A trapped particle with a non-parabolic dispersion

(a) A particle on the line has the energy K + x², with ħ = 1 and K = p⁶/2 − p, where p is its momentum. Enclose its lowest level, written E₀.
(b) As in (a), with K = 2p⁶ − p.
(c) As in (a), with K = 9p⁶ − p.

Bounds are rounded outwards (lower ones down, upper ones up). Gaps and percentages come from the rounded numbers as printed.

(a) In momentum space the trap acts as the kinetic energy and K as the potential. Renaming p as x gives H = −d²/dx² + V. Here V = x⁶/2 − x.

For real W(x), integrating ‖ψ′ + Wψ‖² by parts gives H = A†A + U, with A = d/dx + W and U = V + W′ − W². As A†A ≥ 0, E₀ ≥ inf U, and a number lies under U if the difference can be written with no negative term.

With W = ax², U = x⁶/2 − a²x⁴ + (2a − 1)x, and inf U is largest near a = 0.500. For W = x²/2,
  W′ = x and W² = x⁴/4
  U = x⁶/2 − x⁴/4
  U + 1/108 = x⁶/2 − x⁴/4 + 1/108 = (x² − 1/3)²(x²/2 + 1/12) ≥ 0
so E₀ ≥ −1/108 > −0.010.

With W = bx³ + ax, U = (1/2 − b²)x⁶ − 2abx⁴ + (3b − a²)x² − x + a, and inf U is largest near a = 0.608 and b = 0.578. For W = x³/2 + 5x/8,
  W′ = 3x²/2 + 5/8 and W² = x⁶/4 + 5x⁴/8 + 25x²/64
  U = x⁶/4 − 5x⁴/8 + 71x²/64 − x + 5/8
  U − 8/25 = x⁶/4 − 5x⁴/8 + 71x²/64 − x + 61/200 = (x − 1)²[(x − 1/3)²[(1/4)(x + 4/3)² + 293/3096] + (1/387)(x + 41/6)²] + (175/576)(x − 16/25)² ≥ 0
so E₀ ≥ 8/25 = 0.32.

Upper bound. The mean energy of any trial state is at least E₀. Take ψ = φ = e^(−(x − 1/4)²), so that ψ′/φ = 1/2 − 2x. Averaging over the normalized φ², x is Gaussian with mean 1/4 and variance 1/4, so ⟨x⟩ = 1/4, ⟨x²⟩ = 5/16 and ⟨x⁶⟩ = 1741/4096. Then
  kinetic = ⟨4x² − 2x + 1/4⟩ = 5/4 − 1/2 + 1/4 = 1
  potential = ⟨x⁶/2 − x⟩ = 1741/8192 − 1/4 = −307/8192
and E₀ ≤ 1 − 307/8192 = 7885/8192 < 0.97.

So 0.32 ≤ E₀ ≤ 0.97, a gap of 43% of the zero-point energy (1.50). Numerically (uncertified) E₀ ≈ 0.830. On the same scale the lower bounds −0.010 and 0.32 miss it by 56% and 34%, and the upper by 9.3%.

(b) Here V = 2x⁶ − x.

With W = ax, U = 2x⁶ − a²x² − x + a, and inf U is largest near a = 0.963. For W = x,
  W′ = 1 and W² = x²
  U = 2x⁶ − x² − x + 1
  U = (x − 3/4)²[2x²(x + 3/4)² + (9/4)(x + 3/4)² + 13/64] + (89/128)(x − 1/2)² ≥ 0
so E₀ ≥ 0.

With W = bx³ + ax, U = (2 − b²)x⁶ − 2abx⁴ + (3b − a²)x² − x + a, and inf U is largest near a = 1.02 and b = 1.04. For W = x³ + x,
  W′ = 3x² + 1 and W² = x⁶ + 2x⁴ + x²
  U = x⁶ − 2x⁴ + 2x² − x + 1
  U − 1247/1458 = x⁶ − 2x⁴ + 2x² − x + 211/1458 = (x − 1/3)²[(x² + x/3 − 1)² + (2/9)(x − 7/6)²] + 5x²/54 ≥ 0
so E₀ ≥ 1247/1458 > 0.85.

Upper bound. Take ψ = φ = e^(−(x − 1/8)²), so that ψ′/φ = 1/4 − 2x. Averaging over the normalized φ², x is Gaussian with mean 1/8 and variance 1/4, so ⟨x⟩ = 1/8, ⟨x²⟩ = 17/64 and ⟨x⁶⟩ = 73201/262144. Then
  kinetic = ⟨4x² − x + 1/16⟩ = 17/16 − 1/8 + 1/16 = 1
  potential = ⟨2x⁶ − x⟩ = 73201/131072 − 1/8 = 56817/131072
and E₀ ≤ 1 + 56817/131072 < 1.44.

So 0.85 ≤ E₀ ≤ 1.44, a gap of 33% of the zero-point energy (1.80). Numerically (uncertified) E₀ ≈ 1.294. On the same scale the lower bounds 0.00 and 0.85 miss it by 72% and 25%, and the upper by 8.1%.

(c) Here V = 9x⁶ − x.

With W = ax, U = 9x⁶ − a²x² − x + a, and inf U is largest near a = 1.49. For W = x,
  W′ = 1 and W² = x²
  U = 9x⁶ − x² − x + 1
  U − 1/3 = 9x⁶ − x² − x + 2/3 = (x − 1/2)²[(x + 1/2)²(9x² + 9/2) + 23/88] + (75/176)(x − 13/15)² ≥ 0
so E₀ ≥ 1/3 > 0.33.

With W = bx³ + ax, U = (9 − b²)x⁶ − 2abx⁴ + (3b − a²)x² − x + a, and inf U is largest near a = 1.64 and b = 2.03. For W = 2x³ + 13x/8,
  W′ = 6x² + 13/8 and W² = 4x⁶ + 13x⁴/2 + 169x²/64
  U = 5x⁶ − 13x⁴/2 + 215x²/64 − x + 13/8
  U − 61/40 = 5x⁶ − 13x⁴/2 + 215x²/64 − x + 1/10 = (x − 3/4)²[5(x² + 3x/4 − 1/8)² + (3/8)(x − 1/2)² + 139/23888] + (47045/382208)(x + 19/970)² ≥ 0
so E₀ ≥ 61/40 > 1.52.

Upper bound. Take ψ = φ = e^(−3x²/2), so that ψ′/φ = −3x. Averaging over the normalized φ², x is Gaussian with mean 0 and variance 1/6, so ⟨x⟩ = 0, ⟨x²⟩ = 1/6 and ⟨x⁶⟩ = 5/72. Then
  kinetic = ⟨9x²⟩ = 3/2
  potential = ⟨9x⁶ − x⟩ = 5/8
and E₀ ≤ 3/2 + 5/8 = 17/8 < 2.13.

So 1.52 ≤ E₀ ≤ 2.13, a gap of 26% of the zero-point energy (2.33). Numerically (uncertified) E₀ ≈ 1.951. On the same scale the lower bounds 0.33 and 1.52 miss it by 70% and 18%, and the upper by 7.7%.